Choosing moments to bound the energy of a C₁₁H₁₁ cation with one hexagon in the Hubbard model

The neutral parent is C₁₁H₁₁, with the SMILES [CH2]C(=C)c1ccc(C=C)cc1. Its 11 carbons, numbered in that order, have one π orbital each, and the 11 bonds are 1–2–3, 4–5–6–7–8–9, 10–11, 2–4, 4–11 and 7–10. The Hamiltonian is H = −t Σ hᵢⱼ + U Σ nᵢ↑nᵢ↓, where hᵢⱼ = Σσ (c†ᵢσ cⱼσ + h.c.) hops along a bond. Here t = 1 and U = 3, so energies are in units of t.

E₀ is the lowest energy of this finite lattice model with 10 π electrons. Which of nine families of constraints raise a lower bound on it most cheaply?

Bounds are rounded outwards (lower ones down, upper ones up). Unless stated otherwise, gaps and percentages come from the printed numbers.

The Hückel levels are ±2.251, ±1.795, ±1.161, ±1, ±0.603 and 0, so 10 free electrons close a shell below a gap of 0.603, at a total of −13.62. With the interaction, the best determinant found, with Sᶻ = 1, gives E₀ ≤ −7.17066, and a Lanczos vector of spin 1 over 213,444 determinants gives E₀ ≤ −8.29550. Their difference, 1.12484, serves as the correlation energy.

A ground state makes the matrix ⟨A†B⟩ positive semidefinite for A, B in any list of operators, and has ⟨A†(Σnᵢ − 10)⟩ = 0, so the least ⟨H⟩ under these conditions is a lower bound. The first list has 1, cᵢσ, nᵢ, nᵢ↑nᵢ↓, cᵢ↑cᵢ↓, the spins Sᵢ and their adjoints. Averaging over spin rotations and the four permutations of the atoms that preserve H leaves 237 unknown moments, and the bound is −13.61970, which up to rounding is no better than dropping the interaction. No state has the optimal moments found. They make atom 8 empty, single and double with probabilities p₀ = 0.000, p₁ = 1.000 and p₂ = 0.000, for which Cauchy–Schwarz limits √(⟨h₇₈⟩² + ⟨h₈₉⟩²) to √(8p₁)(√p₀ + √p₂) = 0.00, yet they have √(0.821² + 1.816²) = 1.99.

At atom 2 the equations of motion are
  [c₂↑, H] = −c₁↑ − c₃↑ − c₄↑ + 3n₂↓c₂↑,
  [n₂↓c₂↑, H] = 3n₂↓c₂↑ − (n₂↓c₁↑ − S⁻₂c₁↓ + c†₁↓c₂↑c₂↓) − (n₂↓c₃↑ − S⁻₂c₃↓ + c†₃↓c₂↑c₂↓) − (n₂↓c₄↑ − S⁻₂c₄↓ + c†₄↓c₂↑c₂↓).
They suggest some of these nine candidates, each taken together with adjoints, spin-rotated images and i ↔ j:
- Hubbard operators: nᵢ↓cᵢ↑ on the 11 atoms
- bond hops: c†ᵢσ cⱼσ′ on the 11 bonds
- spin-dressed electrons: Sᶻᵢcⱼ↑ + S⁻ᵢcⱼ↓ on the 11 bonds
- charge-dressed electrons: nᵢcⱼ↑ on the 11 bonds
- electron triples: cᵢ↑cᵢ↓cⱼ↑ on the 11 bonds
- exchange operators: Sᵢ·Sⱼ on the 11 bonds
- distant spin dressings: Sᶻᵢcₖ↑ + S⁻ᵢcₖ↓ on the 14 pairs i, k two bonds apart
- two-site density matrices: ρ ⪰ 0 on the 11 bonds
- three-site density matrices: ρ ⪰ 0 on the 14 connected triples

Each round tries every candidate left. The table gives the share of the remaining gap that it closes, and in brackets the moments that it adds. Of those that close at least 2% and a third of the round's largest share, the best per added moment is kept. A row ends when its family is kept. We stop after six rounds. Figures for sets whose bounds aren't printed use unrounded values.

candidate | round 1 | round 2 | round 3 | round 4 | round 5 | round 6
Hubbard operators | 80% (93) | 68% (72)
bond hops | 73% (264) | 58% (250) | 8% (250) | 5% (226) | 1% (178) | 1% (164)
spin-dressed electrons | 0% (221) | 39% (200) | 49% (298)
charge-dressed electrons | 48% (221) | 22% (200) | 13% (298) | 9% (452) | 10% (359) | 10% (542)
electron triples | 0% (146) | 4% (132) | 0% (132) | 0% (123) | 1% (75) | 0.4% (75)
exchange operators | 0% (126) | 0% (126) | 0% (126) | 0% (126) | 0% (87) | 0% (87)
distant spin dressings | 0% (285) | 10% (285) | 28% (359) | 27% (561) | 18% (531)
two-site density matrices | 39% (21)
three-site density matrices | 71% (579) | 52% (558) | 35% (534) | 28% (447)

round | added | moments | largest block | seconds for the kept set | E₀ ≥ | gap/correlation energy
1 | two-site density matrices | 258 | 16 | 0.2 | −11.54693 | 289%
2 | Hubbard operators | 330 | 16 | 0.2 | −9.32510 | 92%
3 | spin-dressed electrons | 628 | 30 | 0.4 | −8.82535 | 47%
4 | three-site density matrices | 1075 | 30 | 1.4 | −8.67961 | 34%
5 | distant spin dressings | 1606 | 45 | 3.2 | −8.61173 | 28%
6 | charge-dressed electrons | 2148 | 59 | 8.9 | −8.57860 | 25%

The spin-dressed electrons work together with the two-site density matrices: they raise the bound by under 0.001 in round 1, but by 1.281 in round 2. Once the Hubbard operators are in, the gain from bond hops falls from 1.900 to 0.080. Leaving one family out of the final set multiplies its gap by 1.00 (two-site density matrices), 1.98 (Hubbard operators), 1.64 (spin-dressed electrons), 1.22 (three-site density matrices), 1.22 (distant spin dressings) and 1.12 (charge-dressed electrons).

Here are some uncertified moments of the optima found, beside the symmetry-averaged trial state's. Some spin correlations are left out.

moment | round 1 | round 2 | round 6 | trial state
⟨n₁⟩ | 0.650 | 0.940 | 0.864 | 0.951
⟨n₂⟩ | 0.837 | 0.892 | 0.881 | 0.925
⟨n₄⟩ | 0.953 | 0.873 | 0.898 | 0.855
⟨n₅⟩ | 1.000 | 0.903 | 0.924 | 0.918
⟨n₆⟩ | 0.990 | 0.903 | 0.928 | 0.915
⟨n₁↑n₁↓⟩ | 0.015 | 0.044 | 0.042 | 0.057
⟨n₂↑n₂↓⟩ | 0.064 | 0.118 | 0.117 | 0.131
⟨n₄↑n₄↓⟩ | 0.032 | 0.086 | 0.112 | 0.108
⟨n₅↑n₅↓⟩ | 0.064 | 0.082 | 0.103 | 0.115
⟨n₆↑n₆↓⟩ | 0.059 | 0.076 | 0.104 | 0.113
⟨h₁₂⟩ | 1.183 | 1.157 | 1.066 | 1.030
⟨h₂₄⟩ | 0.990 | 0.815 | 0.850 | 0.860
⟨h₄₅⟩ | 1.176 | 1.026 | 0.996 | 0.934
⟨h₅₆⟩ | 1.315 | 1.213 | 1.223 | 1.332
⟨h₆₇⟩ | 1.107 | 0.987 | 0.993 | 0.920
⟨S₁·S₂⟩ | – | – | −0.228 | −0.250
⟨S₂·S₄⟩ | – | – | −0.115 | −0.125
⟨S₄·S₅⟩ | – | – | −0.195 | −0.145
⟨S₅·S₆⟩ | – | – | −0.321 | −0.341

The mean occupations per one-electron orbital, each rounded on its own, are:

level | round 1 | round 2 | round 6 | trial state
−2.251 | 1.982 | 1.949 | 1.912 | 1.915
−1.795 | 1.986 | 1.915 | 1.893 | 1.892
−1.161 | 1.966 | 1.820 | 1.803 | 1.797
−1.000 | 2.000 | 1.665 | 1.761 | 1.851
−0.603 | 1.860 | 1.317 | 1.328 | 0.998
0.000 | 0.086 | 0.827 | 0.727 | 1.000
0.603 | 0.026 | 0.226 | 0.170 | 0.134
1.000 | 0.00008 | 0.113 | 0.130 | 0.127
1.161 | 0.036 | 0.130 | 0.126 | 0.130
1.795 | 0.011 | 0.036 | 0.076 | 0.084
2.251 | 0.046 | 0.002 | 0.075 | 0.073

With the multipliers checked in interval arithmetic, the families kept give −8.57860 ≤ E₀ ≤ −8.29550. For other values of U, here is the bracket with the first list and Hubbard operators, and the share of it that one more family closes.

U | 1 | 2 | 4 | 8 | 16
E₀ ≤ | −11.449 | −9.681 | −7.332 | −5.190 | −3.774
E₀ ≥ | −11.624 | −10.336 | −8.631 | −6.918 | −5.662
bond hops | 8% | 8% | 5% | 3% | 1%
spin-dressed electrons | 68% | 60% | 48% | 48% | 52%
charge-dressed electrons | 37% | 19% | 14% | 17% | 33%
electron triples | 0% | 0% | 0% | 0% | 0%
exchange operators | 0% | 0% | 0% | 0% | 0%
distant spin dressings | 45% | 36% | 27% | 29% | 30%
two-site density matrices | 12% | 6% | 7% | 25% | 52%
three-site density matrices | 41% | 41% | 40% | 53% | 71%